Limits on short-range order in an alloy on the fcc lattice

The infinite fcc lattice consists of the integer points (x, y, z) with x + y + z even, with metric R² = x² + y² + z². A fraction θ of the sites hold solute atoms (n = 1), and the rest host atoms (n = 0). Each symmetry class of pairs has a mean P = ⟨nᵢnⱼ⟩ and a Warren–Cowley parameter α = (P − θ²)/(θ − θ²).

class | R² | example | pairs per site
1 | 2 | (0,0,0) to (1,1,0) | 6
2 | 4 | (0,0,0) to (2,0,0) | 3
3 | 6 | (0,0,0) to (2,1,1) | 12

Bound α₃ from both sides, over all arrangements with (θ, α₁, α₂) = (1/4, 0.25, 0.8), (1/6, −0.2, 0.25), (1/2, −0.2, 0.05), (1/3, 0, −0.5), (1/2, 0.3, −0.1), (1/5, 0.35, 0.4), (1/6, −0.15, −0.2), (1/5, −0.05, −0.1) or (1/2, −0.05, 0.1).

An inequality that holds in every state of a small cluster can be averaged over all the cluster's symmetry images. That makes it a linear constraint on the moments (θ, P₁, P₂, P₃) in any configuration, periodic or not. Below, a, b, c, … are the values on a cluster's sites, in order, and brackets give the classes of their pairs. Coexisting domains of periodic structures attain any weighted mean of their moments.

For (1/4, 0.25, 0.8), P = (1 + 3α)/16.
Trivially P₁ ≥ 0, so α₁ ≥ −1/3. Let I be solute atoms only where 2x + z ≡ 0 mod 4 (4-site cell, D0₂₂ order), with moments (1/4, 0, 1/6, 1/12). Pure I attains it.
On the pair a (0,0,0), b (1,1,0) [in class 1], L₁ = ⟨a(1−b)⟩ = θ − P₁ ≥ 0.
P₁ = θ − L₁ ≤ 1/4, so α₁ ≤ 1. Let II be the pure host, with moments (0, 0, 0, 0). Let III be the pure solute, with moments (1, 1, 1, 1). The mixture (3/4) II + (1/4) III attains it.

Now fix α₁ = 0.25, so that P₁ = 7/64.
Trivially P₂ ≥ 0, so α₂ ≥ −1/3. Let IV be solute atoms only where 3x + 3y − 2z ≡ 0, 1, 3, 13 mod 15 (15-site cell, space group C2/m), with moments (4/15, 4/45, 0, 7/180). Let V be solute atoms only where x + y − z ≡ 0 mod 4 (2-site cell, L1₁ order), with moments (1/2, 1/4, 0, 1/4). The mixture (43/128) II + (45/128) IV + (5/16) V attains it.
On (0,0,0), (2,0,0) [in class 2], L₂ = ⟨b(1−a)⟩ = θ − P₂ ≥ 0.
P₂ = θ − L₂ ≤ 1/4, so α₂ ≤ 1. Let VI be solute atoms only at (0,0,0), with periods (2,0,0), (0,2,0), (0,0,2) (4-site cell, L1₂ order), with moments (1/4, 0, 1/4, 0). The mixture (21/64) II + (9/16) VI + (7/64) III attains it.

Now fix α₂ = 0.8, so that P₁ = 7/64 and P₂ = 17/80.
On the right triangle a (0,0,0), b (2,0,0), c (0,1,1) [ac in class 1; ab in 2; bc in 3], the integer N = b+c−a has ⟨N⟩ = θ and ⟨N²⟩ = 3θ − 2P₁ − 2P₂ + 2P₃, so N(N−1) ≥ 0 gives L₃ = θ − P₁ − P₂ + P₃ ≥ 0.
P₃ = P₁ + P₂ + L₃ − θ ≥ 23/320, so α₃ ≥ 1/20. Let VII be solute atoms only where z ≡ 0, 1 mod 4 (4-site cell, space group P4/nmm), with moments (1/2, 1/3, 1/3, 1/6). The mixture (21/64) II + (33/80) VI + (9/40) VII + (11/320) III attains it.
On the sites of L₃, (a−b+c)(a−b+c−1) ≥ 0 gives L₄ = θ + P₁ − P₂ − P₃ ≥ 0.
P₃ = θ + P₁ − P₂ − L₄ ≤ 47/320, so α₃ ≤ 9/20. Let VIII be solute atoms only where 2x + z ≡ 0, 1 mod 4 (4-site cell, chalcopyrite-like order), with moments (1/2, 1/6, 1/3, 1/3). The mixture (141/320) II + (21/80) VI + (9/40) VIII + (23/320) III attains it. These bounds on α₃ span 30% of a lone pair's range, −1/3 to 1. They rule out α₃ = 0.

For (1/6, −0.2, 0.25), P = (1 + 5α)/36, so P₁ = 0 and P₂ = 1/16.
On a (1,0,−1), b (1,−1,0), c (0,0,0), d (2,0,0), e (1,1,0), f (0,−1,1), g (1,0,1), k (0,1,1) [ab, ac, ad, ae, bc, bd, bf, bg, ce, cf, cg, ck, de, dg, eg, ek, fg, gk in 1; ag, be, cd, fk in 2; af, ak, bk, df, dk, ef in 3], N = a+b+c+d+e+f+g+k has ⟨N⟩ = 8θ and ⟨N²⟩ = 8θ + 36P₁ + 8P₂ + 12P₃, so (N−1)(N−2) ≥ 0 gives L₅ = 1 − 8θ + 18P₁ + 4P₂ + 6P₃ ≥ 0.
P₃ = (8θ + L₅ − 1 − 18P₁ − 4P₂)/6 ≥ 1/72, so α₃ ≥ −1/10. Let IX be solute atoms only at (0,0,0), with periods (2,2,0), (2,0,2), (0,2,2) (8-site cell, space group Fm-3m), with moments (1/8, 0, 0, 0). Let X be solute atoms only where 3x + 5y − z ≡ 0 mod 12 (6-site cell, space group C2/m), with moments (1/6, 0, 0, 1/18). The mixture (1/2) IX + (1/4) X + (1/4) VI attains it.
On the tetrahedron a (0,−1,−1), b (2,0,0), c (1,1,0), d (1,0,1) [bc, bd, cd in 1; ab, ac, ad in 3], N = b+c+d−a has ⟨N⟩ = 2θ and ⟨N²⟩ = 4θ + 6P₁ − 6P₃, so N(N−1) ≥ 0 gives L₆ = θ + 3P₁ − 3P₃ ≥ 0.
P₃ = (θ + 3P₁ − L₆)/3 ≤ 1/18, so α₃ ≤ 1/5. The mixture (3/16) II + (7/16) X + (3/8) I attains it. These bounds on α₃ span 25% of a lone pair's range, −1/5 to 1.

For (1/2, −0.2, 0.05), P = (1 + α)/4, so P₁ = 1/5 and P₂ = 21/80.
On a (1,0,−1), b (1,−1,0), c (0,0,0), d (2,0,0), e (1,1,0), f (1,0,1), g (0,1,1) [ab, ac, ad, ae, bc, bd, bf, ce, cf, cg, de, df, ef, eg, fg in 1; af, be, cd in 2; ag, bg, dg in 3], N = a+b+c+d+e+f+g has ⟨N⟩ = 7θ and ⟨N²⟩ = 7θ + 30P₁ + 6P₂ + 6P₃, so (N−3)(N−4) ≥ 0 gives L₇ = 2 − 7θ + 5P₁ + P₂ + P₃ ≥ 0.
P₃ = 7θ + L₇ − 2 − 5P₁ − P₂ ≥ 19/80, so α₃ ≥ −1/20. Let XI be solute atoms only where y ≡ 0 mod 2 (2-site cell, L1₀ order), with moments (1/2, 1/6, 1/2, 1/6). The mixture (9/40) VIII + (3/8) XI + (2/5) V attains it.
On a (1,0,−1), b (0,1,−1), c (2,1,−1), d (1,2,−1), e (1,−1,0), f (0,0,0), g (2,0,0), k (−1,1,0), l (0,2,0), m (2,2,0), o (1,0,1), p (0,1,1), r (2,1,1), s (1,2,1), t (1,1,2), add these lines, whose means follow the arrows:
  2(c + d + m) + a + b + e + f + g + k + l + o + p + r + s + t → 18θ
  2(ae + bk + ef + eg + eo + fk + kl + kp + ot + pt + rt + st) + ag + bl + cd + cm + dm + rs − (ac + bd + cg + dl + mr + ms) − 2(ab + gr + ls) → 18P₁
  2(ao + bp + fg + fl + os + pr) + ad + bc + cr + ds + gm + lm → 18P₂
  −(al + ar + bg + bs + gs + lr) − 2(ak + ap + be + bo + ce + cf + co + df + dk + dp + ep + er + fr + fs + ft + gp + gt + ko + ks + lo + lt + mo + mp + mt) → −54P₃
  as + br + gl − (ek + et + kt) → 0, in a further class 4, with R² = 8
Over 2¹⁵ states the least sum is 0, so L₈ = θ + P₁ + P₂ − 3P₃ ≥ 0.
P₃ = (θ + P₁ + P₂ − L₈)/3 ≤ 77/240, so α₃ ≤ 17/60. The mixture (1/48) II + (29/40) VIII + (7/30) V + (1/48) III attains it. These bounds on α₃ span 17% of a lone pair's range, −1 to 1.

For (1/3, 0, −0.5), P = (1 + 2α)/9, so P₁ = 1/9 and P₂ = 0.
On the tetrahedron a (2,1,−1), b (0,0,0), c (0,2,0), d (2,1,1) [ad, bc in 2; ab, ac, bd, cd in 3], N = a+b+c+d has ⟨N⟩ = 4θ and ⟨N²⟩ = 4θ + 4P₂ + 8P₃, so (N−1)(N−2) ≥ 0 gives L₉ = 1 − 4θ + 2P₂ + 4P₃ ≥ 0.
P₃ = (4θ + L₉ − 1 − 2P₂)/4 ≥ 1/12, so α₃ ≥ −1/8. Let XII be solute atoms only where 3x + 3y − z ≡ 0, 4 mod 12 (6-site cell, space group C2/m), with moments (1/3, 1/9, 0, 1/12). Pure XII attains it.
P₃ = (θ + P₁ + P₂ − L₈)/3 ≤ 4/27, so α₃ ≤ 1/6. Let XIII be solute atoms only where 3x + 5y − z ≡ 0, 4 mod 12 (6-site cell, space group C2/m), with moments (1/3, 1/12, 0, 5/36). The mixture (1/3) X + (1/3) XIII + (1/3) V attains it. These bounds on α₃ span 19% of a lone pair's range, −1/2 to 1.

For (1/2, 0.3, −0.1), P = (1 + α)/4, so P₁ = 13/40 and P₂ = 9/40.
On a (2,1,−1), b (0,0,0), c (1,1,0), d (0,2,0), e (2,1,1) [ac, bc, cd, ce in 1; ae, bd in 2; ab, ad, be, de in 3], N = a+b−c+d+e has ⟨N⟩ = 3θ and ⟨N²⟩ = 5θ − 8P₁ + 4P₂ + 8P₃, so (N−1)(N−2) ≥ 0 gives L₁₀ = 1 − 2θ − 4P₁ + 2P₂ + 4P₃ ≥ 0.
P₃ = (2θ + 4P₁ + L₁₀ − 1 − 2P₂)/4 ≥ 17/80, so α₃ ≥ −3/20. Let XIV be solute atoms only where x + y − z ≡ 0 mod 3 (3-site cell, space group P-3m1), with moments (1/3, 1/6, 0, 1/12). Let XV be host atoms only where x + y − z ≡ 0 mod 3 (3-site cell, space group P-3m1), with moments (2/3, 1/2, 1/3, 5/12). The mixture (9/40) XIV + (1/10) V + (9/20) VII + (9/40) XV attains it.
P₃ = (θ + P₁ + P₂ − L₈)/3 ≤ 7/20, so α₃ ≤ 2/5. The mixture (63/200) X + (9/200) VIII + (43/100) V + (21/100) III attains it. These bounds on α₃ span 28% of a lone pair's range, −1 to 1.

For (1/5, 0.35, 0.4), P = (1 + 4α)/25, so P₁ = 12/125 and P₂ = 13/125.
On the centred triangle a (0,1,−1), b (−1,−1,0), c (0,0,0), d (1,0,1) [ac, bc, cd in 1; ab, ad, bd in 3], N = a+b−c+d has ⟨N⟩ = 2θ and ⟨N²⟩ = 4θ − 6P₁ + 6P₃, so N(N−1) ≥ 0 gives L₁₁ = θ − 3P₁ + 3P₃ ≥ 0.
P₃ = (3P₁ + L₁₁ − θ)/3 ≥ 11/375, so α₃ ≥ −1/15. Let XVI be solute atoms only at (0,0,0), (−1,1,0), (2,2,0), (−1,0,1), (2,0,2), (1,0,3), with periods (3,3,0), (3,0,3), (0,3,3) (27-site cell, space group Fm-3m), with moments (2/9, 2/27, 1/27, 0). Let XVII be solute atoms only where z ≡ 0 mod 3 (3-site cell, space group I4/mmm), with moments (1/3, 1/9, 2/9, 0). The mixture (2/5) II + (33/125) XVI + (4/25) XVII + (22/125) VII attains it.
P₃ = (θ + P₁ + P₂ − L₈)/3 ≤ 2/15, so α₃ ≤ 7/12. The mixture (42/125) II + (66/125) X + (6/125) VIII + (11/125) III attains it. These bounds on α₃ span 52% of a lone pair's range, −1/4 to 1.

For (1/6, −0.15, −0.2), P = (1 + 5α)/36, so P₁ = 1/144 and P₂ = 0.
P₃ = (8θ + L₅ − 1 − 18P₁ − 4P₂)/6 ≥ 5/144, so α₃ ≥ 1/20. Let XVIII be solute atoms only at (0,0,0), with periods (1,0,1), (1,2,−1), (−1,2,1) (4-site cell, space group Cmmm), with moments (1/4, 1/24, 0, 1/24). The mixture (1/3) IX + (1/2) X + (1/6) XVIII attains it.
P₃ = (θ + P₁ + P₂ − L₈)/3 ≤ 25/432, so α₃ ≤ 13/60. The mixture (1/18) II + (11/12) X + (1/36) V attains it. These bounds on α₃ span 14% of a lone pair's range, −1/5 to 1. They rule out α₃ = 0.

For (1/5, −0.05, −0.1), P = (1 + 4α)/25, so P₁ = 4/125 and P₂ = 3/125.
On a cluster of 16 sites, optimized weights (not listed), checked on all 2¹⁶ states, give L₁₂ = 11 − 76θ + 84P₁ + 36P₂ + 120P₃ ≥ 0.
P₃ = (76θ + L₁₂ − 11 − 84P₁ − 36P₂)/120 ≥ 27/5000, so α₃ ≥ −173/800. Let XIX be solute atoms only where 3x + 3y − z ≡ 0 mod 12 (6-site cell, space group C2/m), with moments (1/6, 1/36, 0, 0). Let XX be solute atoms only at (0,0,0), (1,1,0), (0,1,3), with periods (2,2,0), (2,−2,0), (1,0,3) (12-site cell, space group C2/m), with moments (1/4, 1/18, 1/9, 0). The mixture (3/5) XIX + (52/875) VI + (226/875) XVIII + (72/875) XX only reaches −307/1680.
P₃ = (θ + P₁ + P₂ − L₈)/3 ≤ 32/375, so α₃ ≤ 17/60. The mixture (582/625) X + (6/625) VIII + (24/625) V + (13/625) III attains it. These bounds on α₃ span 40% of a lone pair's range, −1/4 to 1.

For (1/2, −0.05, 0.1), P = (1 + α)/4, so P₁ = 19/80 and P₂ = 11/40.
On a cluster of 18 sites, optimized weights (not listed), checked on all 2¹⁸ states, give L₁₃ = 19 − 66θ + 24P₁ + 10P₂ + 32P₃ ≥ 0.
P₃ = (66θ + L₁₃ − 19 − 24P₁ − 10P₂)/32 ≥ 111/640, so α₃ ≥ −49/160. Let XXI be solute atoms only where 3x + 3y − z ≡ 0, 2, 8 mod 12 (6-site cell, space group Cm), with moments (1/2, 1/4, 5/18, 1/6). The mixture (3/20) XI + (13/100) V + (18/25) XXI only reaches −29/100.
P₃ = (θ + P₁ + P₂ − L₈)/3 ≤ 27/80, so α₃ ≤ 7/20. The mixture (27/200) X + (111/200) VIII + (11/50) V + (9/100) III attains it. These bounds on α₃ span 33% of a lone pair's range, −1 to 1.

The searches whose results were kept took 3 s.